Exact dimer ground states of a spin-(1, 1, ½, ½) chain with two dimers per cell

Each cell n ∈ ℤ has spins aₙ, bₙ, cₙ and dₙ of lengths 1, 1, ½ and ½ (ħ = 1), in that order. With Tₙ = aₙ + bₙ and Uₙ = cₙ + dₙ,

H = D + λV, D = Σₙ [0.5 Tₙ² + Uₙ²], V = Σₙ [dₙ·Tₙ₊₁ + cₙ·Tₙ].

Singlets on these dimers have energy 0. Bracket the range −λ₋ ≤ λ ≤ λ₊ in which no state is lower.

Bounds are rounded outwards (lower ones down, upper ones up), but values after ≈ are rounded to the nearest. Percentages come from the printed bounds.

If C is a spin, or a sum of spins, outside a dimer of total spin T, and has length at most ℓ, then −r T²/2 ≤ C·T ≤ ℓ T²/2, with r = 1 for ℓ = ½ and ℓ + 1 otherwise, the triplet being the worst case. H ≥ 0 as long as each dimer's term in D pays for its terms in λV.

For λ > 0, the terms of V, grouped by dimer, obey (dₙ₋₁ + cₙ)·Tₙ ≥ −2 Tₙ²/2, so λ₊ ≥ 1/2. H is also the sum of the translates of

0.5 T₂² + 0.5 U₁² + 0.5 U₂² + λ[d₁·T₂ + c₂·T₂],

which on c₁…d₂ first turns negative at |λ| = 1.2000 for total spin 0, 1.0307 for 1, 1.3612 for 2 and 4.6504 for 3 (and no sooner for any other), so λ₊ ≥ 1.03.

Any state with ⟨λV⟩ < 0 wins once |λ| > ⟨D⟩/|⟨V⟩|. Trial states that gained little or nothing are left out. As a product state that repeats every cell, couple b₁ with c₁ to total spin ½, pointing down, so that ⟨b₁·c₁⟩ = −1, ⟨bᶻ₁⟩ = −2/3 and ⟨cᶻ₁⟩ = 1/6; likewise a₂ with d₁, pointing up. Per cell this has ⟨D⟩ = 3 and ⟨V⟩ = −16/9, so λ₊ ≤ 27/16 ≈ 1.6875. The best state of a finite run, with singlets elsewhere, gives λ₊ ≤ 1.3820 on c₁…d₂ (total spin 1), 1.3311 on a₁…d₂ (0) and 1.1849 on c₁…d₃ (0). Matrix-product states of bond dimension χ give λ₊ ≤ 1.7085/1.4583 ≤ 1.1716 (χ = 4), 1.8124/1.6922 ≤ 1.0711 (χ = 8) and 1.7413/1.6301 ≤ 1.0683 (χ = 16). Sharing each term among its copies in a cluster, equally or optimally, gives these lower bounds on λ₊:

best cluster tried of each length | equal shares | optimized | short of 1.0683 by | time
c₁…c₂ | 0.829 | 0.829 | 22% | 0.02 s
c₁…d₂ | 1.030 | 1.030 | 3.6% | 0.03 s
b₁…d₂ | 1.030 | 1.030 | 3.6% | 0.04 s
b₁…a₃ | 1.030 | 1.030 | 3.6% | 0.1 s
c₁…c₃ | 0.829 | 1.045 | 2.2% | 0.6 s
c₁…d₃ | 1.013 | 1.045 | 2.2% | 4 s

So 1.045 ≤ λ₊ ≤ 1.0683. The lower bound comes from the row c₁…c₃, and the upper from the state with χ = 16, by separate certificates that are not printed.

For λ < 0, the terms of −V, grouped by dimer, obey −(dₙ₋₁ + cₙ)·Tₙ ≥ −Tₙ²/2, so λ₋ ≥ 1. H is also the sum of the translates of

0.5 T₂² + 0.5 U₁² + 0.5 U₂² + λ[d₁·T₂ + c₂·T₂],

which on c₁…d₂ first turns negative at |λ| = 1.5234 for total spin 1, 1.8603 for 2, 2.1504 for 3 and 2.5000 for 4 (and no sooner for any other), so λ₋ ≥ 1.523.

As a product state that repeats every two cells, couple b₂ + c₂ (spin 3/2) with d₂ to total spin 1, pointing down, so that ⟨b₂·d₂⟩ = −5/6, ⟨c₂·d₂⟩ = −5/12, ⟨bᶻ₂⟩ = −5/6, ⟨cᶻ₂⟩ = −5/12 and ⟨dᶻ₂⟩ = 1/4; point a₁, b₁, c₁ up and d₁, a₂ down. Per cell this has ⟨D⟩ = 15/4 and ⟨V⟩ = 5/3, so λ₋ ≤ 9/4. Finite runs give λ₋ ≤ 15/8 on c₁…d₂ (total spin 1) and 1.6915 on c₁…d₃ (0). Matrix-product states give λ₋ ≤ 1.47855/0.89343 ≤ 1.655 (χ = 4), 1.40597/0.87022 ≤ 1.6157 (χ = 8), 1.39785/0.86934 ≤ 1.608 (χ = 16) and 1.39617/0.86990 ≤ 1.605 (χ = 32). Clusters give these lower bounds on λ₋:

best cluster tried of each length | equal shares | optimized | short of 1.605 by | time
c₁…c₂ | 1.3899 | 1.3899 | 13% | 0.02 s
c₁…d₂ | 1.523 | 1.523 | 5.1% | 0.03 s
b₁…d₂ | 1.523 | 1.523 | 5.1% | 0.04 s
b₁…a₃ | 1.523 | 1.523 | 5.1% | 0.1 s
c₁…c₃ | 1.3899 | 1.540 | 4.0% | 0.9 s
c₁…d₃ | 1.5139 | 1.540 | 4.0% | 3 s

So 1.54 ≤ λ₋ ≤ 1.605. The lower bound comes from the row c₁…c₃, and the upper from the state with χ = 32, by separate certificates that are not printed.